Heat-bath dynamics of sequences of 5 letters with forbidden neighbours

Each site of an infinite chain holds one of a, b, c, d, e. There may be no string ae, be, cd, dc, dd, ea or eb. All allowed configurations have equal weight. At rate 1 each site is redrawn given all the others. Bound the generator's gap Δ in equilibrium.

All bounds are rounded outwards (lower ones down, upper ones up). The percentage width comes from the printed bounds, as does the percentage after “at least”, which is rounded down.

Minus the generator is H = Σhᵢ, with projectors hᵢ = 1 − (conditional average over site i). In each context, with a dot for that site, the odds of a:b:c:d:e are
1:1:1:1:0 in a·a a·b b·a b·b
1:1:1:0:0 in a·c b·c c·a c·b
1:1:0:0:0 in a·d b·d d·a d·b
0:0:1:1:0 in a·e b·e e·a e·b
1:1:1:0:1 in c·c
1:1:0:0:1 in c·d d·c d·d
0:0:1:0:1 in c·e e·c
0:0:1:1:1 in e·e
Elsewhere its value is forced.
The moves connect all fillings of 3 or more sites, so only constants are invariant.

Path coupling gives Δ ≥ κ if a one-site difference between two copies always heals faster, by κ, than it spreads. The same update rule extends to forbidden configurations, so the copies may pass through those. The difference heals at rate 1, and spreads at the total variation by which it shifts a neighbour's law. When the site beyond is a, b, c, d, e, that is:
difference | either side | worst total
a/b | 0, 0, 0, 0, 0 | 0
a/c | 1/4, 1/4, 1/4, 1/3, 1/2 | 1
a/d | 1/2, 1/2, 1/3, 1/3, 1 | 2
a/e | 1/2, 1/2, 2/3, 1, 1/3 | 2
b/c | 1/4, 1/4, 1/4, 1/3, 1/2 | 1
b/d | 1/2, 1/2, 1/3, 1/3, 1 | 2
b/e | 1/2, 1/2, 2/3, 1, 1/3 | 2
c/d | 1/3, 1/3, 1/4, 0, 1/2 | 1
c/e | 2/3, 2/3, 1/2, 2/3, 1/3 | 4/3
d/e | 1, 1, 2/3, 2/3, 2/3 | 2
So κ = 1 − 2 = −1, which fails.

H² is H plus anticommutators, and only nearby ones can be negative. They obey {hᵢ,hⱼ} ≥ −c(hᵢ + hⱼ), with c the largest canonical correlation below 1 between the two sites, given the rest. The leading cases, one for each nonzero value:
context | joint weights | c²
a··a | [[1,1,1,1,0], [1,1,1,1,0], [1,1,1,0,0], [1,1,0,0,0], [0,0,0,0,0]] | 144x² − 28x + 1 = 0, x = (7 + √13)/72
a··c | [[1,1,1,0,0], [1,1,1,0,0], [1,1,1,0,1], [1,1,0,0,1], [0,0,0,0,0]] | 216x² − 48x + 1 = 0, x = (4 + √10)/36
a··d | [[1,1,0,0,0], [1,1,0,0,0], [1,1,0,0,1], [1,1,0,0,1], [0,0,0,0,0]] | 1/6
a··e | [[0,0,1,1,0], [0,0,1,1,0], [0,0,1,0,1], [0,0,0,0,1], [0,0,0,0,0]] | 24x² − 18x + 1 = 0, x = (9 + √57)/24
c··c | [[1,1,1,0,0], [1,1,1,0,0], [1,1,1,0,1], [0,0,0,0,0], [0,0,1,0,1]] | 144x² − 49x + 1 = 0, x = (49 + 5√73)/288
c··d | [[1,1,0,0,0], [1,1,0,0,0], [1,1,0,0,1], [0,0,0,0,0], [0,0,0,0,1]] | 5/9
c··e | [[0,0,1,1,0], [0,0,1,1,0], [0,0,1,0,1], [0,0,0,0,0], [0,0,1,1,1]] | 144x² − 46x + 1 = 0, x = (23 + √385)/144
d··e | [[0,0,1,1,0], [0,0,1,1,0], [0,0,0,0,0], [0,0,0,0,0], [0,0,1,1,1]] | 2/9
e··e | [[0,0,0,0,0], [0,0,0,0,0], [0,0,1,0,1], [0,0,0,0,1], [0,0,1,1,1]] | (9x − 1)(4x − 1) = 0, x = 1/4
So c ≤ 0.831: H² ≥ (1 − 2c)H has coefficient −0.662 and fails.

The transfer matrix on a, b, c, d, e is [[1,1,1,1,0], [1,1,1,1,0], [1,1,1,0,1], [1,1,0,0,1], [0,0,1,1,1]]. From x(x⁴ − 4x³ − x² + 9x − 4) = 0 its top eigenvalue is 3.690, with eigenvector (1, 1, 0.9772, 0.7123, 0.6282). Unrounded, these give P(a) = 0.259, P(b) = 0.259, P(c) = 0.248, P(d) = 0.132, P(e) = 0.102.

Upper bounds. A test function Σₓe^(ikx)uₓ gives Δ ≤ f/S, its Dirichlet form over its variance, per site. Below, [w] is 1 where the string w occurs and 0 elsewhere. For u = [e] at k = 0, f sums probability × rate × |change|² over one direction of each move that contributes: c(e→a)c 0.0182 × 1/4 × 1; c(e→a)d 0.0133 × 1/3 × 1; c(e→b)c 0.0182 × 1/4 × 1; c(e→b)d 0.0133 × 1/3 × 1; c(e→c)c 0.0182 × 1/4 × 1; c(e→c)e 0.0117 × 1/2 × 1; d(e→a)c 0.0133 × 1/3 × 1; d(e→a)d 0.00966 × 1/3 × 1; d(e→b)c 0.0133 × 1/3 × 1; d(e→b)d 0.00966 × 1/3 × 1; e(e→c)c 0.0117 × 1/2 × 1; e(e→c)e 0.00752 × 1/3 × 1; e(e→d)e 0.00752 × 1/3 × 1. S is the Fourier sum of the covariances at all distances, and both come from unrounded values. The best few distinct bounds from each length of string, with k the best multiple of π/2 or π/3 for each u:
u | mean | covariance at distance 0, 1, … | k | S | f | Δ ≤
[d] | 0.132 | 0.114, −0.0173, 0.0117 | π | 0.187 | 0.0861 | 0.461
[e] | 0.102 | 0.0918, 0.0173, 0.0121 | 0 | 0.158 | 0.0545 | 0.345
[a] − [e] | 0.157 | 0.337, 0.0734, 0.0262 | 0 | 0.565 | 0.259 | 0.459
[d] − [e] | 0.0292 | 0.233, −0.0360, 0.0336 | π | 0.4048 | 0.1456 | 0.360
[de] | 0.0314 | 0.0305, −0.000989, 0.00132 | π | 0.036449 | 0.032257 | 0.885
[ee] | 0.0277 | 0.0270, 0.00675, 0.00127 | 0 | 0.0453 | 0.0317 | 0.700
Optimizing u on 2, 3, 4 sites (13, 48, 177 parameters, 0.07 s) gives Δ ≤ 0.249, 0.232, 0.228 at k = π.

Lower bounds. Let εₘ be the least nonzero level of m consecutive terms with the worst fixed boundary. Terms more than 1 apart commute, so their products are ≥ 0, and ‖h‖ ≤ 1. Squaring the block and adding its translates, as Knabe did, then gives Δ ≥ (mεₘ − 1)/(m − 1), which no length below makes positive. A semidefinite program also finds a γ for which H² − γH splits into positive m-term pieces and positive distant products, so Δ ≥ γ.
m | largest matrix | εₘ ≥ | that boundary | unknowns in the program | γ | seconds
2 | 13 | 0.1695 | a…e | 64 | fails (≈ −0.32) | 0.05
3 | 49 | 0.1243 | d…e | 1145 | 0.140 | 0.7
4 | 177 | 0.1169 | d…d | – | not run | 0.2

So 0.140 ≤ Δ ≤ 0.228, a width of 39% of the upper bound. The level ε₄ ≤ 0.1170, with 11, 39, 39, 11% of its energy on successive terms, lies at least 16% below Δ: the ends put it inside the bulk gap.